Frustrated array of π junctions on the zigzag chain: moment bootstrap

On the infinite zigzag chain (short bonds join i to i + 1, and long bonds i to i + 2), each site has a phase θ and an integer charge n = −i∂/∂θ. A site has 2 short bonds and 2 long bonds. With θ_ij = θ_i − θ_j,
H = ½ Σ n_i² + ½ Σ_short cos θ_ij + ¼ Σ_long cos θ_ij.
Bound the ground-state energy per site, e.

Bounds and proved ranges are rounded outwards (lower ends down, upper ends up). Gaps come from the rounded bounds.

A first lower bound is an uncertainty relation. Let C + iS = −½ Σ_short exp i(θ − θ_j) − ¼ Σ_long exp i(θ − θ_j) around a site, so that C² + S² ≤ 9/4. For A = n − i(1/2)S, A†A ≥ 0 reads n² ≥ ½C − ¼S². A site's energy is at least ½n² − ½C ≥ (1/8)C² − ¼C − 9/32, so e ≥ −13/32.

Trial states give the upper bounds −0.0243 from a mean-field product with |⟨exp iθ⟩| = 0.57; −0.0662 from a product of clusters of 3 sites; −0.0548, −0.0916, −0.0958 and −0.0961 from matrix-product states of bond dimension 2, 4, 8 and 12.

The bootstrap works with the moments of a large periodic lattice's ground state, which stays a ground state when averaged over the space group, complex conjugation, the global phase and (θ, n) → (−θ, −n). Let 1 be a neighbour of site 0 across a short bond and 2 be a neighbour across a long bond, with a prime for another such neighbour, and average over the choices. Products are Weyl-ordered. Then
e = ½⟨n²⟩ + ½⟨cos(θ₀ − θ₁)⟩ + ¼⟨cos(θ₀ − θ₂)⟩.
Minimizing this under constraints that the ground state obeys gives a lower bound. For any operators O, the matrix ⟨O†O′⟩ is positive (positivity), and ⟨[H, O]⟩ = 0 (stationarity). As no O can lower the energy, the matrix G(O, O′) = ½⟨O†[H, O′] + O′†[H, O]⟩ is positive too (stability). For example,
⟨[H, n₀ exp i(θ₀ − θ₁)]⟩ = 1/4 + ¼⟨cos(θ₁ − θ₁′)⟩ + ¼⟨cos(θ₁ − θ₂)⟩ − ⟨n₀n₁ cos(θ₀ − θ₁)⟩ + ⟨n₀² cos(θ₀ − θ₁)⟩ − ¼⟨cos(2θ₀ − 2θ₁)⟩ − ¼⟨cos(2θ₀ − θ₁ − θ₁′)⟩ − ¼⟨cos(2θ₀ − θ₁ − θ₂)⟩ = 0
⟨[H, n₀ exp i(θ₀ − θ₂)]⟩ = 1/8 + ½⟨cos(θ₁ − θ₂)⟩ + (1/8)⟨cos(θ₂ − θ₂′)⟩ − ⟨n₀n₂ cos(θ₀ − θ₂)⟩ + ⟨n₀² cos(θ₀ − θ₂)⟩ − (1/8)⟨cos(2θ₀ − 2θ₂)⟩ − ½⟨cos(2θ₀ − θ₁ − θ₂)⟩ − (1/8)⟨cos(2θ₀ − θ₂ − θ₂′)⟩ = 0
G(n, n) = −½⟨cos(θ₀ − θ₁)⟩ − ¼⟨cos(θ₀ − θ₂)⟩
G(exp(iθ), exp(iθ)) = 1/2
G(n exp(iθ), n exp(iθ)) = 1/8 + (3/2)⟨n²⟩ − ½⟨cos(θ₀ − θ₁)⟩ − ¼⟨cos(θ₀ − θ₂)⟩
G(exp(iθ), n exp(iθ)) = 1/4 + ⟨n²⟩

The first rung is positivity for the operators 1, n₀, and n_j and exp ±iθ_0j for the 4 neighbours j of site 0. Later rungs add stationarity and stability, which grow with the moments in use, and these groups of operators (not counting any that the first rung has):
phases (29 operators): exp iθ within seven steps
far (42 operators): n and exp iθ_ij on bonds with an end within two steps
two-step (20 operators): exp iθ_ik for two-step paths ijk that contain site 0
doubles (44 operators): exp 2iθ_ij on bonds at site 0, and exp ±i(θ_ji + θ_jk) for paths ijk that contain site 0
kicks (26 operators): exp iθ_i times 1, n_i, n_j or exp iθ_ij on the same bonds
currents (16 operators): n_i exp ±iθ_ij there
Each dual certificate is checked in interval arithmetic. Its residual is controlled by a priori bounds from ⟨n²⟩ ≤ 1.6, which holds because e is at most the energy of n = 0.

Each row keeps the earlier constraints. Where there was a choice, the first column shows the gap that each candidate would leave, and the best was taken. Gaps to −0.0961 are relative to the best trial state's gain over the state n = 0, which is 0.0961.
gap if added | added | moments | largest matrix | e ≥ | gap | seconds (other candidates excluded)
– | first rung | 15 | 14 | −0.1759 | 83% | 0.02
phases 83%, far 76%, two-step 52%, doubles 43%, kicks 34%, currents 35%, stationarity 83%, stability 83% | kicks | 50 | 26 | −0.1288 | 34% | 0.03
phases 30%, far 34%, two-step 31%, doubles 31%, currents 34%, stationarity 33%, stability 34% | phases | 122 | 50 | −0.1247 | 30% | 0.06
far 30%, two-step 29%, doubles 25%, currents 30%, stationarity 29%, stability 29% | doubles | 255 | 58 | −0.1205 | 25% | 0.1
far 23%, two-step 21%, currents 16%, stationarity 25%, stability 25% | currents | 273 | 74 | −0.1116 | 16% | 0.2
far 13%, two-step 11%, stationarity 16%, stability 15% | two-step | 344 | 94 | −0.1062 | 11% | 0.2
far 9.3%, stationarity 10%, stability 10% | far | 533 | 130 | −0.1050 | 9.3% | 0.6
stationarity 8.7%, stability 9.2% | stationarity | 533 | 130 | −0.1045 | 8.7% | 0.6
– | stability | 1149 | 130 | −0.1037 | 7.9% | 3
The last rung has 129 stationarity equations. Its gap is 12% without currents, 11% without doubles, 11% without two-step, 9.2% without stationarity, 9.2% without far, 8.7% without stability and still 7.9% without phases or without kicks.

Some optimal moments of the first and last rungs follow. They are uncertified, and quantities at an optimum use their unrounded values. Extremizing a moment on the last rung, with the energy held below the best trial state's, proves a range for it. A dash marks a first-rung moment that isn't in e.
moment | first rung | last rung | proved range
⟨n²⟩ | 0.135 | 0.146 | 0.103 to 0.200
⟨cos(θ₀ − θ₁)⟩ | −0.34 | −0.27 | −0.34 to −0.19
⟨cos(θ₀ − θ₂)⟩ | −0.30 | −0.17 | −0.30 to −0.01
⟨n₀n₁⟩ | – | −0.047 | −0.078 to −0.022
⟨cos(2θ₀ − 2θ₁)⟩ | – | 0.01 | −0.04 to 0.07
At the last optimum, G(exp(iθ), n exp(iθ))² ≤ G(exp(iθ), exp(iθ)) G(n exp(iθ), n exp(iθ)) reads 0.396² ≤ 0.500 × 0.521. In all, −0.1037 ≤ e ≤ −0.0961. Fitted to the last rung's moments, the operator A ≈ n₀ + 0.38i Σ_short sin θ_0j + 0.22i Σ_long sin θ_0j + 0.025i Σ_short sin 2θ_0j + 0.015i Σ_long sin 2θ_0j has ⟨A†A⟩ = 0.0066 before rounding, against 0.15 for its first term alone, so its square is a nearly tight constraint.

With kicks, phases, doubles, currents and two-step added, at other Josephson couplings:
factor | e ≥ | trial state's e | ⟨n²⟩
1/4 | −0.00867 | −0.00846 | 0.0111 to 0.0208
1/2 | −0.0316 | −0.0298 | 0.030 to 0.080
2 | −0.314 | −0.279 | 0.13 to 0.54
4 | −0.825 | −0.763 | 0.27 to 0.92